Ground state of 14 particles with the inverse-cube repulsion 1/r³ on an open cylinder

14 identical classical particles lie on the cylinder ρ = 1, 0 ≤ z ≤ 8 (ρ is the distance from the z axis). Each of the 91 pairs adds v = 1/r³, with r the straight-line distance. Enclose the lowest energy E₀ over all configurations.

Bounds, including the cost of any other n, are rounded outwards (lower ones down, upper ones up). Gaps come from the printed bounds, and shares of the gap are rounded so that they add up.

The tangent in r² at r = 6.05 gives v ≥ 0.011289 − 0.00018507r² (rounded outwards). All points lie in a ball of squared radius 17, so Σ_pairs r² ≤ 3332, and E₀ ≥ 0.41. A regular 14-gon at ρ = 1 has the distances 0.445, 0.868, 1.247, 1.564, 1.802, 1.95, 2. Unrounded, they give v = 11.34, 1.530, 0.5157, 0.2616, 0.1709, 0.1349, 0.1250, so E₀ ≤ 197.

The best of 600 numerical descents (point group C2), with its particles grouped by place on the meridian, and with distances and energies from the unrounded positions:
particles | ρ | z | azimuths φ (°) | nearest r | Σv within
3 | 1 | 0 | 0 114 239 | 1.67 to 1.74 | 0.5812
2 | 1 | 1.73 to 1.91 | 168 317 | 1.938 | 0.1374
1 | 1 | 2.977 | 70 | 1.957 | 0
1 | 1 | 3.543 | 227 | 1.903 | 0
1 | 1 | 4.457 | 340 | 1.903 | 0
1 | 1 | 5.023 | 137 | 1.957 | 0
2 | 1 | 6.09 to 6.27 | 39 250 | 1.938 | 0.1374
3 | 1 | 8 | 93 207 328 | 1.67 to 1.74 | 0.5812
Pairs between rows add 3.4940. The total, verified and rounded up, gives E₀ ≤ 4.932.

Let K(x, x′) = Σ_m K_m(s, s′) cos m(φ − φ′), s being the place on the meridian. If each K_m is a positive semidefinite form in a few functions of s, then Σ_ij K, with i = j included, is a sum of squares. Subtracting it and sharing the one-body terms among the pairs gives E₀ ≥ 91 min [v − 2K(x, x′) + W(x) + W(x′)] with W = −K(x, x)/13. With functions adapted to the trial configuration above, a semidefinite program picks K at sampled positions, and the minimum is then bounded rigorously on small cells that cover all positions. Its dual, the relaxed optimum, is a pair distribution that no configuration need have. The table gives its (uncertified) particle count and mean z in zones cut midway between the rows above. Gaps are relative to 14a|v′(a)| = 6.12, with a = 1.90 the median nearest distance.
functions for m = 0, 1, … | relaxed optimum | lower bound | gap | seconds
5 2 | 3.54 at 0.03, 1.46 at 1.6, 1.27 at 3.18, 1.01 at 3.95, 0.93 at 4.4, 1.23 at 5.12, 0.79 at 6.72, 3.77 at 7.92 | 3.29 | 27% | 4.5
7 4 1 | 3.55 at 0.01, 2.2 at 2.14, 0.22 at 2.67, 1.06 at 3.74, 1.02 at 4.29, 0.2 at 5.39, 2.19 at 5.87, 3.56 at 7.99 | 4.154 | 13% | 4.5
9 7 5 1 | 3.14 at 0.01, 2.28 at 1.97, 0.33 at 2.96, 1.25 at 3.61, 1.25 at 4.39, 0.34 at 5.07, 2.27 at 6.04, 3.14 at 7.99 | 4.830 | 1.7% | 5.3
12 10 9 7 3 | 2.95 at ≈0, 2.19 at 1.85, 0.5 at 2.9, 1.36 at 3.48, 1.37 at 4.53, 0.51 at 5.13, 2.17 at 6.16, 2.95 at 8 | 4.898 | 0.56% | 10
13 12 12 12 11 8 3 | 2.95 at ≈0, 2.15 at 1.83, 0.65 at 2.98, 1.25 at 3.48, 1.25 at 4.52, 0.65 at 5.02, 2.15 at 6.17, 2.95 at 8 | 4.911 | 0.34% | 15

Of the best kernel's gap of 0.021 (with shares from unrounded values), 39% is the trial's Σ_ij K, led by m = 2 (17%), m = 1 (9%), m = 0 (7%) and m = 3 (3%). Passing from sampled positions to whole cells loses 27%, and the rest is pairs above the minimum.

The number n of particles with 0.75 < z < 7.25 is 8 in the trial and 8.1 in the best kernel's relaxed optimum. Once n is fixed, pairs with two, one or no particles there can have separate minima. For n = 8 a new kernel gives 28 × 0.04821 + 48 × 0.055729 + 15 × 0.058867 ≥ 4.907. One more kernel is made for n = 0 to 7 together and one for n = 9 to 14 together (37 s in all), and each n takes the best bound from any kernel, the earlier ones included:
n | E, at least
0 to 5 | 5.545
6 | 5.296
7 | 5.064
8 | 4.911
9 | 4.988
10 | 5.103
11 to 14 | 5.203
Every ground state thus has n = 8, and any other n costs at least 0.056 more. In all, 4.911 ≤ E₀ ≤ 4.932, a gap of 0.34% against the tangent's 74%.